A moment bootstrap for the Hubbard model with exchange on the three-leg ladder at n = 4/9

Spin-½ electrons move on an infinite one-dimensional lattice with sites A, B and C in each cell. Each cell's bonds, with the far end's cell offset in brackets, are of three types:
  α (legs): A–A(1), C–C(1)
  β (legs): B–B(1)
  γ (rungs): A–B, B–C
Coordination numbers are 3 for A and C, and 4 for B.

  H = Σ_bonds [−t T_ij + J S_i·S_j] + Σ_sites U d_i,

with T_ij = Σ_σ (c†_iσ c_jσ + h.c.), n_i = n_i↑ + n_i↓, d_i = n_i↑ n_i↓ and S_i the spin at i. Here t = 1, J = 1 and U = 8. There are n = 4/9 electrons per site, or 4/3 per cell, and e is the ground-state energy per site. Which families of operators raise the lower bound on e most?

Bounds on e are rounded outwards (lower ones down, upper ones up). Gaps and percentages come from the rounded bounds.

For any operators O_a, the matrix ⟨O_a† O_b⟩ is positive semidefinite. The expectation values (moments) of a ground state averaged over the symmetries of H obey this. So the least energy of all symmetric moments that do, and that have the given density, is a lower bound, which a sum of squares certifies. Sites are named by position, so B1 is site B of cell 1. The equations of motion
  [c↑(A1), H] = −[c↑(A0) + c↑(B1) + c↑(A2)] + 8 n↓(A1) c↑(A1) + 0.5([S(A0) + S(B1) + S(A2)]·σ c(A1))↑,
  [c↑(B1), H] = −[c↑(B0) + c↑(A1) + c↑(C1) + c↑(B2)] + 8 n↓(B1) c↑(B1) + 0.5([S(B0) + S(A1) + S(C1) + S(B2)]·σ c(B1))↑
suggest which O to try, with σ the Pauli matrices.

Positive density matrices on single bonds, kept throughout, give e ≥ −1.4975. At that optimum the amplitudes g = ⟨c†_i↑ c_j↑⟩ around site B have Σg² = 2 × 0.250² + 2 × 0.228² ≈ 0.229, above Pauli's limit ⟨n↑⟩(1 − ⟨n↑⟩) = 0.250 × 0.750 ≈ 0.188. Operators are taken from windows: those of radius 0 to 3, counted in bonds, around the sites A0 B0 hold 2, 7, 13 and 19 sites. Taking as O every c_i and c†_i in the largest window gives −1.3330. That optimum has Σg² = 2 × 0.177² + 2 × 0.171² ≈ 0.121. The site is empty, spin up, spin down or doubly occupied with probabilities 0.492, 0.243, 0.243 and 0.022, for which Cauchy–Schwarz allows 0.243(√0.492 + √0.022)² ≈ 0.175. Adding b_iσ = (2n_i,−σ − 1)c_iσ gives −1.2264. With windows of radius 0, 1, 2 and 3 this bound is −1.4975, −1.2769, −1.2417 and −1.2264.

Upper bounds come from trial states. Uncorrelated sites, filled at random so as to minimize just the on-site terms, have energy 0. A Hartree–Fock state (local spins up to 0.18, a net spin of 0.06 per site) gives e ≤ −0.8334. Matrix-product states of bond dimension 16, 40 and 100 give e ≤ −0.9620, −0.9934 and −1.0061. A gap is the distance from a lower bound to −1.0061, relative to the energy 1.0061 gained over the uncorrelated sites.

Each round now tries every remaining family and keeps the best. One-site operators fill the window of radius 2, and the others that of radius 1, which has 8 bonds. Here a pair i, j is a bond; a triple i, j, k is any three connected sites; l is two bonds from i; ñ_i = n_i − 1. Adjoints and all spin components are included. The 4-site ρ is the density matrix of the sites A0 B0 A1 B1. A ground state also has ⟨[H, O]⟩ = 0, which is tried for number-conserving O of low degree whose equation needs no new moments. Trials above a size limit were skipped. Each entry is the rise of the rounded lower bound, in percent of the distance 0.2203 from −1.2264 to the upper bound, and 0 stands for anything under 0.05.
family | new moments at first | round 1 | round 2 | round 3 | round 4 | round 5
{n_i, n_i², S_i, c†_i c_j} | 168 | 22.2 | 0 | 0.3 | 0 | 0.3
{c_i c_i, c_i c_j} | 61 | 0 | 0 | 0 | 0 | 0
ñ_i c_j | 161 | 5.4 | 5.7 | 3.4 | 1.5 | kept
S_i c_j | 187 | 54.4 | kept | kept | kept | kept
c†_i c_j c_j | 160 | 1.1 | 3.2 | 2.0 | 0.9 | not tried
S_i S_j | 30 | 0 | 0 | 0 | 0 | 0
S_i b_j | 187 | 49.4 | 5.8 | 3.9 | kept | kept
c†_i c_j c_k | 1346 | 4.4 | not tried | not tried | not tried | not tried
S_i c_l | 249 | 2.7 | 6.4 | kept | kept | kept
4-site ρ | 478 | 26.0 | 4.3 | 3.1 | 1.3 | not tried
⟨[H, O]⟩ = 0 | 0 | no equations | 0.2 | 0 | 0 | 0
Once S_i c_j is in, the gain from S_i c_l grows from 2.7% to 6.4%. Once S_i c_j is in, the gain from c†_i c_j c_j grows from 1.1% to 3.2%. Most of what S_i b_j offered in round 1 is also supplied by S_i c_j. Most of what {n_i, n_i², S_i, c†_i c_j} offered in round 1 is also supplied by S_i c_j.

In the ladder each row adds to those above it. The last columns are some uncertified means at one optimum. Sums and limits use their unrounded values.
added | moments | largest matrix | seconds for this solve alone | lower bound | gap | T_ij on α | T_ij on β | S_i·S_j on β | T_ij on γ | S_i·S_j on γ | Σg² | its Cauchy–Schwarz limit
bonds only | 30 | 4 | <0.1 | −1.4975 | 49% | 0.833 | 1.000 | 0.000 | 0.913 | 0.000 | 0.229 | 0.125
c_i | 52 | 19 | <0.1 | −1.3330 | 32% | 0.649 | 0.709 | −0.296 | 0.685 | −0.190 | 0.121 | 0.175
b_i | 102 | 38 | <0.1 | −1.2264 | 22% | 0.645 | 0.597 | −0.197 | 0.641 | −0.132 | 0.096 | 0.155
S_i c_j | 289 | 54 | 0.2 | −1.1066 | 10% | 0.649 | 0.568 | −0.083 | 0.598 | −0.081 | 0.085 | 0.153
S_i c_l | 598 | 72 | 0.6 | −1.0926 | 8.6% | 0.660 | 0.561 | −0.069 | 0.593 | −0.070 | 0.083 | 0.152
S_i b_j | 966 | 88 | 2 | −1.0839 | 7.7% | 0.658 | 0.564 | −0.063 | 0.597 | −0.064 | 0.084 | 0.153
ñ_i c_j | 1281 | 104 | 3 | −1.0805 | 7.4% | 0.660 | 0.566 | −0.062 | 0.594 | −0.063 | 0.084 | 0.153
{n_i, n_i², S_i, c†_i c_j} | 1395 | 104 | 4 | −1.0799 | 7.3% | 0.659 | 0.566 | −0.061 | 0.595 | −0.063 | 0.084 | 0.153
A spin with four neighbours has Σ_j S_i·S_j ≥ −1.5. In the row 'c_i', site B holds a spin with probability 0.486, which allows −0.729, yet the sum is −0.971. The later rows respect this to 0.01 at that site.

From the bound −1.0799 after round 5, leaving out c_i costs 0.1077; b_i costs 0.0368; S_i c_j costs 0.0232; S_i c_l costs 0.0082; S_i b_j costs 0.0042; ñ_i c_j costs 0.0039; {n_i, n_i², S_i, c†_i c_j} costs 0.0006.

The gap 0.0738 of the best bound splits among the terms of H by the difference of their uncertified means:
term | coefficient per site | mean in the bound | in the best trial state | part of the gap
d_i on A and C | 16/3 | 0.00623 | 0.00838 | 0.011
d_i on B | 8/3 | 0.00899 | 0.01118 | 0.006
T_ij on α bonds | −2/3 | 0.65933 | 0.61594 | 0.029
S_i·S_j on α bonds | 2/3 | −0.07490 | −0.06106 | 0.009
T_ij on β bonds | −1/3 | 0.56566 | 0.54403 | 0.007
S_i·S_j on β bonds | 1/3 | −0.06144 | −0.04779 | 0.005
T_ij on γ bonds | −2/3 | 0.59505 | 0.59410 | 0.001
S_i·S_j on γ bonds | 2/3 | −0.06279 | −0.05404 | 0.006

Result: −1.0799 ≤ e ≤ −1.0061, a gap of 7.3%. The best mean-field energy found, −0.8334, is too high by 0.1727 to 0.2465.